Quantum bond vibrations in a C₁₀H₆ skeleton with two four-membered rings and one six-membered ring

In a Su–Schrieffer–Heeger model without Coulomb terms, 10 π electrons in all, each of spin ½, move on 10 carbon atoms, bonded along 1–2–3–4–5–6–7–8–9–10–5, 2–7, 3–6. The one-electron matrix h has −t on each of the 12 bonds, and each t is the coordinate of its own untruncated oscillator, with the potential (t − 1)²/κ and the quantum ω. In units of an unstrained bond's hopping, κ = 0.6 and ω = 0.1. Enclose the ground energy E, counted from the free oscillators' zero-point energy.

Bounds are rounded outwards (lower ones down, upper ones up), and both terms of a bond's energy are rounded so as to lower it. The tables' gaps come from the printed numbers.

At t = 1, det(x + h) = x¹⁰ − 12x⁸ + 43x⁶ − 56x⁴ + 20x² − 1. The occupied Hückel levels are −2.619, −1.572, −1.465, −0.680, −0.244, which give −13.160. A Lewis structure that doubles 1–2, 3–6, 4–5, 7–8, 9–10, at t = 1.6, gives E ≤ −5·2.6 = −13.

At any geometry the electrons' energy is at least −tr|X|, with X = h − μ, and tr|X| ≤ tr(A + XA⁻¹X)/2 for every matrix A > 0. That is quadratic in the t's, so H lies above a set of softened harmonic oscillators. For μ = 0 and a diagonal A, each atom adds −A/2. A bond gains −ct², with c the mean of 1/A on its two atoms, and its ground energy is −c/(1 − κc) + (ω/2)(√(1 − κc) − 1).
A = 2.2, as in McClelland's bound, gives E ≥ −10·1.1 − 12(0.625 + 0.0074) = −18.5888. Better, take A = 1.5 on the one atom with one bond, 2 on the four atoms with two bonds and 2.4 on the five atoms with three bonds:
one bond of type 1–3: c = 13/24, 1 − κc = 27/40, energy −0.8025 − 0.009
two bonds of type 2–2: c = 1/2, 1 − κc = 7/10, energy −0.7143 − 0.0082
four bonds of type 2–3: c = 11/24, 1 − κc = 29/40, energy −0.6322 − 0.0075
five bonds of type 3–3: c = 5/12, 1 − κc = 3/4, energy −0.5556 − 0.0067
So E ≥ −(1·1.5 + 4·2 + 5·2.4)/2 − 1·0.8115 − 2·0.7225 − 4·0.6397 − 5·0.5623 = −18.3768.

From above, relaxing the bonds to t = 1 + κp, with p the bond order, moves the levels to −3.39, −2.15, −1.94, −1.06, −0.62, at an elastic cost of 2.615. From the unrounded levels, that determinant gives E ≤ −15.732, and mixing in states with one phonon and one electron–hole pair gives E ≤ −15.766 (20 ms). The unrounded levels' HOMO–LUMO gap goes from 0.488 to 1.245. The tables give upper minus lower bound relative to the upper bound's gain over Hückel, here 2.606. The choice A = |X|, with μ at the Fermi level, makes the inequality exact at one geometry. At the relaxed one its diagonal is 1.36, 2.11, 1.89, 1.61, 2.03, 1.89, 2.05, 1.78, 1.84, 1.79. The first two rows are worked above, and each later bound is a separate certificate with a full matrix A.
A | E ≥ | gap
a number | −18.5888 | 108%
by number of bonds | −18.3768 | 100%
|X| with every t ≈ 1.33 | no bound: the oscillators are unstable | undefined
|X| at the relaxed geometry | −15.891 | 4.8%
optimized (7 ms) | −15.890 | 4.8%

At the relaxed geometry the comparison potential touches the true one and is convex, so for classical nuclei that geometry is the global minimum (to 10⁻⁶ in energy). The optimized A leaves frequencies of 0.52, 0.66, 0.68, 0.69, 0.72, 0.74, 0.75, 0.77, 0.81, 0.83, 0.85, 0.88 times ω. Against the determinant it loses 0.158, 1.2% of that in the potential's minimum and 98.8% in zero-point energy, while the phonon admixture gains 0.034. Uncertified:
bonds | Hückel p | relaxed t | mean t in the lower bound
1–2 | 0.85 | 1.53 | 1.53
2–3 | 0.40 | 1.20 | 1.21
2–7 | 0.32 | 1.17 | 1.18
3–4 | 0.85 | 1.54 | 1.52
3–6 | 0.13 | 1.05 | 1.07
4–5 | 0.24 | 1.11 | 1.13
5–6 | 0.60 | 1.36 | 1.35
5–10 | 0.69 | 1.42 | 1.41
6–7 | 0.67 | 1.42 | 1.41
7–8 | 0.53 | 1.33 | 1.33
8–9 | 0.72 | 1.44 | 1.43
9–10 | 0.57 | 1.35 | 1.35

one change | range of relaxed t | E ≥, relaxed A | E ≥, optimized A | E ≤ | gap
ω = 0.03 | as above | −15.780 | −15.780 | −15.743 | 1.4%
ω = 0.3 | as above | −16.208 | −16.192 | −15.827 | 14%
ω = 0.5 | as above | −16.526 | −16.482 | −15.879 | 22%
ω = 1 | as above | −17.318 | −17.158 | −15.985 | 42%
κ = 0.1 | 1.01 to 1.09 | −13.621 | −13.620 | −13.589 | 7.2%
κ = 0.2 | 1.02 to 1.17 | −14.077 | −14.076 | −14.021 | 6.4%
κ = 0.3 | 1.03 to 1.26 | −14.531 | −14.530 | −14.455 | 5.8%
κ = 1.2 | 1.08 to 2.12 | −18.621 | −18.618 | −18.430 | 3.6%
κ = 1.5 | 1.10 to 2.41 | −19.993 | −19.990 | −19.777 | 3.2%